Certifying the spin gap of as-indacene in the Pariser–Parr–Pople model

The molecule is C₁₂H₈, with the SMILES C1=CC2=CC=C3C=CC=C3C2=C1. Its 12 carbons, numbered in that order, have one π orbital each, and the 14 bonds are 1–2–…–12, 1–12, 3–11 and 6–10. The Hamiltonian is H = −t Σ hᵢⱼ + U Σ nᵢ↑nᵢ↓ + Σ Vᵢⱼ(nᵢ − 1)(nⱼ − 1), where hᵢⱼ = Σσ (c†ᵢσ cⱼσ + h.c.) hops along a bond. Here t = 2.4 eV and U = 11.26 eV. The geometry is idealized as flat, with bonds of 1.4 Å and regular rings. The last sum has each pair of atoms once. At r Å apart, Vᵢⱼ is Ohno's form U/√(1 + (Ur/14.4)²) rounded to 0.01 eV, which at the shortest distances gives 7.59 eV at 1.40 Å, 5.54 eV at 2.265 Å and 5.25 eV at 2.425 Å.

For 12 π electrons in this finite lattice model, E(S) is the lowest energy with total spin S. Which spin lies lowest, and by how much?

Bounds are rounded outwards (lower ones down, upper ones up). Gaps and ratios come from the rounded numbers.

The Hückel levels are −5.905, −4.651, −3.394, −2.400, −1.998, −0.731, −0.574, 2.400, 3.394, 4.079, 4.214 and 5.565 eV, so 12 free electrons close a shell below a gap of 0.157 eV. Atom by atom, the frontier orbitals are (0.25, 0.41, −0.13, −0.10, 0.10, 0.13, −0.41, −0.25, 0.34, 0.36, −0.36, −0.34) at −0.731 eV and (0.20, −0.32, −0.28, 0.37, 0.37, −0.28, −0.32, 0.20, 0.37, −0.11, −0.11, 0.37) at −0.574 eV. The odd ring on atoms 6, 7, 8, 9 and 10 puts the graph outside Lieb's theorem. The table has the first four of the seven possible spins.

S | multiplets | free electrons | E(S) ≤ (Lanczos vector)
0 | 226,512 | −38.16 | −27.494
1 | 382,239 | −38.00 | −27.371
2 | 196,625 | −33.60 | −23.483
3 | 44,044 | −27.81 | −19.011

The trial states suggest Δ = E(1) − E(0) ≈ 0.123 eV, but a positive lower bound on Δ needs a lower bound on E(1) above −27.494 eV. We minimize ⟨H⟩ over moments for which ⟨A†B⟩ is a positive semidefinite matrix, and verify the dual solution in interval arithmetic. The sector enters as ⟨A†Z⟩ = 0 for Z = Σnᵢ − 12 and the total Sᶻ − S and S⁺, which annihilate a multiplet's top state. Moments are averaged over the symmetry (1↔8, 2↔7, 3↔6, 4↔5, 9↔12, 10↔11). Rung 0 draws A and B from 1, cᵢσ, nᵢ, nᵢ↑nᵢ↓, cᵢ↑cᵢ↓ and the spins Sᵢ, and each later rung adds a family, all together with adjoints, spin-rotated images and i ↔ j.

rung | added | moments | seconds | E(0) ≥ | E(1) ≥ | Δ ≥ | Δ ≤
0 | – | 258 and 468 | 0.7 | −37.962 | −37.954 | −10.460 | 10.591
1 | nᵢ↓cᵢ↑ on the 12 atoms | 360 and 672 | 0.9 | −33.498 | −32.864 | −5.370 | 6.127
2 | c†ᵢσ cⱼσ′ and cᵢσ cⱼσ′ on the 14 bonds | 904 and 2126 | 17 | −30.855 | −29.740 | −2.246 | 3.484
3 | Sᶻᵢcⱼ↑ + S⁻ᵢcⱼ↓ on the 14 bonds | 1332 and 2982 | 31 | −29.981 | −29.319 | −1.825 | 2.610
4 | nᵢcⱼ↑ on the 14 bonds | 2054 and 4446 | 88 | −29.451 | −28.748 | −1.254 | 2.080

No rung proves Δ > 0: the last leaves 1.377 eV between the bounds on E(1), which is 11 times the expected gap. The differences of each rung's two lower bounds, 0.634, 1.115, 0.662 and 0.703 eV from rung 1 on, are only estimates. At rung 2, a rotation-invariant mixture with only ⟨S²⟩ ≥ 2 has 904 moments and gives E(1) ≥ −30.712 eV, a loss of 0.972 eV. Keeping Sᶻ = 1 but dropping the condition on S⁺ gives −29.744 eV, a loss of 0.004 eV.

Some uncertified moments at rung 4, beside the symmetry-averaged trial states', are:

moment | S = 0, optimum | S = 0, trial | S = 1, optimum | S = 1, trial
⟨Sᶻ₁⟩ | 0.000 | 0.000 | 0.036 | −0.017
⟨Sᶻ₂⟩ | 0.000 | 0.000 | 0.147 | 0.199
⟨Sᶻ₃⟩ | 0.000 | 0.000 | 0.047 | 0.026
⟨Sᶻ₄⟩ | 0.000 | 0.000 | 0.069 | 0.057
⟨Sᶻ₉⟩ | 0.000 | 0.000 | 0.140 | 0.187
⟨Sᶻ₁₀⟩ | 0.000 | 0.000 | 0.061 | 0.048
⟨h₁₂⟩ | 1.216 | 1.333 | 1.200 | 1.236
⟨h₁,₁₂⟩ | 1.186 | 1.119 | 1.211 | 1.282
⟨h₂₃⟩ | 1.034 | 0.814 | 0.976 | 0.854
⟨h₃₄⟩ | 1.116 | 1.260 | 1.109 | 1.181
⟨h₃,₁₁⟩ | 0.874 | 0.881 | 0.932 | 0.984
⟨h₄₅⟩ | 1.281 | 1.170 | 1.254 | 1.252
⟨h₉,₁₀⟩ | 1.070 | 1.013 | 0.980 | 0.834
⟨h₁₀,₁₁⟩ | 1.030 | 1.060 | 1.046 | 1.131
electrons per orbital at −2.400 | 1.911 | 1.912 | 1.872 | 1.888
electrons per orbital at −1.998 | 1.849 | 1.860 | 1.799 | 1.868
electrons per orbital at −0.731 | 1.117 | 1.298 | 1.091 | 1.068
electrons per orbital at −0.574 | 1.000 | 0.783 | 1.065 | 1.047

For the plain Hubbard model on the same graph, in units of t, the first rungs give these lower bounds on Δ.

model | E(0) ≤ | E(1) ≤ | difference | rung 1 | rung 2
Hubbard, U = 1t | −13.121 | −13.103 | 0.018 | −0.164 | −0.164
Hubbard, U = 2t | −10.802 | −10.751 | 0.051 | −0.542 | −0.533
Hubbard, U = 4t | −7.424 | −7.304 | 0.120 | −1.164 | −1.102